⁸⁷Tc in the g9/2–d5/2 shell model with pairing and quadrupole forces, spin 5/2

⁸⁷Tc is modelled as three protons and four neutrons outside an inert ⁸⁰Zr core, in the finite basis of the orbits 0g9/2 and 1d5/2 at ε = 0 and 3 MeV. They interact only through isovector pairing of time-reversed states, with G = 0.25 MeV (so that a J = 0 pair in one orbit gains (j + ½)G), and the force −0.02 MeV·(r₁r₂/b²)² P₂(cos θ₁₂) between distinct nucleons, for oscillator orbitals of length b. Bound E, the lowest of the 4,464 levels with spin I = 5/2.

After allowing for any numerical error, bounds are rounded outwards (lower ones down, upper ones up). Gaps come from the printed numbers.

Diagonal elements of the interaction V, in MeV:
g9/2–g9/2, J = 0…9: −1.40, −0.13, −0.10, −0.05, −0.002, 0.04, 0.07, 0.07, 0.03, −0.08
g9/2–d5/2, J = 2…7: −0.11, −0.04, 0.04, 0.04, 0.11, −0.17 (T = 0) and −0.12, −0.04, 0.02, 0.10, −0.003, 0.04 (T = 1)
d5/2–d5/2, J = 0…5: −0.89, −0.09, −0.01, 0.06, 0.07, −0.05
Between J = 0 pairs in g9/2, d5/2, V ≈ [−1.40, −1.10; −1.10, −0.89].

Average over all determinants of protons (g9/2)³, neutrons (g9/2)⁴. Pair counts times means of the unrounded V, isospin 0 then 1, are 6.6·(−0.0133) + 14.4·(−0.0115) for g9/2–g9/2. With Σε = 0, this centroid, taken without regard to spin, is −0.25.

H is the sum over 21 pairs of V + (ε₁ + ε₂)/6, whose lowest eigenvalues, with their (J, T), are at least −1.978 (0, 1), −0.144 (1, 0), −0.109 (2, 1) and −0.081 (9, 0). So E ≥ 21·(−1.978) ≥ −41.54. By Sasaki's bound one pair state holds at most (7 − 1)/2 = 3 pairs, so filling the multiplets gives E ≥ 9·(−1.978) + 9·(−0.144) + 3·(−0.109) ≥ −19.43.

Minimizing ⟨H⟩ over two-body density matrices that obey necessary conditions gives a lower bound. Coupled to good angular momentum, the matrix has 44 entries, with ⟨I²⟩ = 35/4 (which fixes the spin only on average) and ⟨T²⟩ ≥ 3/4. D, Q and G require ⟨O†O⟩ ≥ 0 for O = aa, a†a† and a†a, and T1 and T2 require ⟨O†O + OO†⟩ ≥ 0 for a†a†a† and a†a†a, in blocks labelled by the rank and isospin of O. Where a row's optimum clearly violates a block not yet imposed, one is named.
conditions | blocks, largest size | E ≥ | gap | violated eigenvalue | time
D | 16, 3 | −24.21 | 738% | G(1, 0): −0.60 | 10 ms
DQ | 32, 3 | −24.21 | 738% | G(1, 0): −0.60 | 30 ms
DG | 36, 4 | −6.09 | 104% | T2(5/2, 1/2): −0.089 | 30 ms
DQG | 52, 4 | −6.09 | 104% | T2(5/2, 1/2): −0.089 | 70 ms
+T1 | 76, 16 | −6.09 | 104% | T2(5/2, 1/2): −0.089 | 0.1 s
+T2 | 103, 50 | −5.31 | 77% | – | 0.5 s
From above, diagonalization (60,977 states, 19 s) gives −3.11. So −5.31 ≤ E ≤ −3.11 MeV, with the lower bound from the +T2 row, whose own certificate isn't printed. Gaps to that upper bound are shares of 2.86 MeV, the trial state's gain below the centroid.

In the trial state, the DQG certificate's squares make up its gap of 2.98 MeV (G 82%, D 18%). Of its 20 G blocks, these matter most. Listed, from unrounded values, are the lowest eigenvalue at the DQ optimum, the MeV lost if the block is dropped, its squares' value in the trial state, and the main transitions in its leading square.
block | eigenvalue | loss | value | transitions
(7, 0) | −0.57 | 0.80 | 0.61 | 74% d5/2→g9/2, 20% g9/2→g9/2, 6% g9/2→d5/2
(3, 0) | −0.60 | 0.75 | 0.52 | 79% d5/2→d5/2, 18% g9/2→g9/2
(5, 0) | −0.60 | 0.57 | 0.52 | 52% d5/2→g9/2, 44% d5/2→d5/2, 4% g9/2→d5/2
(9, 0) | −0.52 | 0.46 | 0.46 | 100% g9/2→g9/2
(1, 1) | −0.58 | 0.10 | 0.14 | 54% d5/2→d5/2, 46% g9/2→g9/2
(2, 0) | −0.57 | 0.086 | 0.06 | 86% d5/2→g9/2, 12% g9/2→d5/2
(1, 0) | −0.60 | 0.078 | 0.02 | 89% d5/2→d5/2, 11% g9/2→g9/2
(6, 0) | −0.57 | 0.055 | 0.06 | 94% d5/2→g9/2, 6% g9/2→d5/2

The orbits' occupations (uncertified), and the number of pairs in the fullest J = 0 isotriplet:
optimum | g9/2 | d5/2 | pairs
DQ | 5.55 | 1.45 | 12.33
DQG | 6.66 | 0.34 | 3.24
+T1 | 6.66 | 0.34 | 3.24
+T2 | 6.76 | 0.24 | 3.11
diagonalization | 6.85 | 0.15 | 1.86

The lowest level of each of these spins, with the same H, has these two lower bounds and upper bound:
I | DQG | +T2 | E ≤
1/2 | −6.11 | −5.36 | −2.44
3/2 | −6.10 | −5.35 | −3.01
5/2 | −6.09 | −5.31 | −3.11
7/2 | −6.08 | −5.26 | −3.30
9/2 | −6.05 | −5.19 | −4.26
11/2 | −6.02 | −5.09 | −3.09
13/2 | −5.99 | −4.98 | −3.12
These figures can't order I = 1/2, 3/2, 5/2, 7/2, 11/2 or 13/2 against I = 9/2.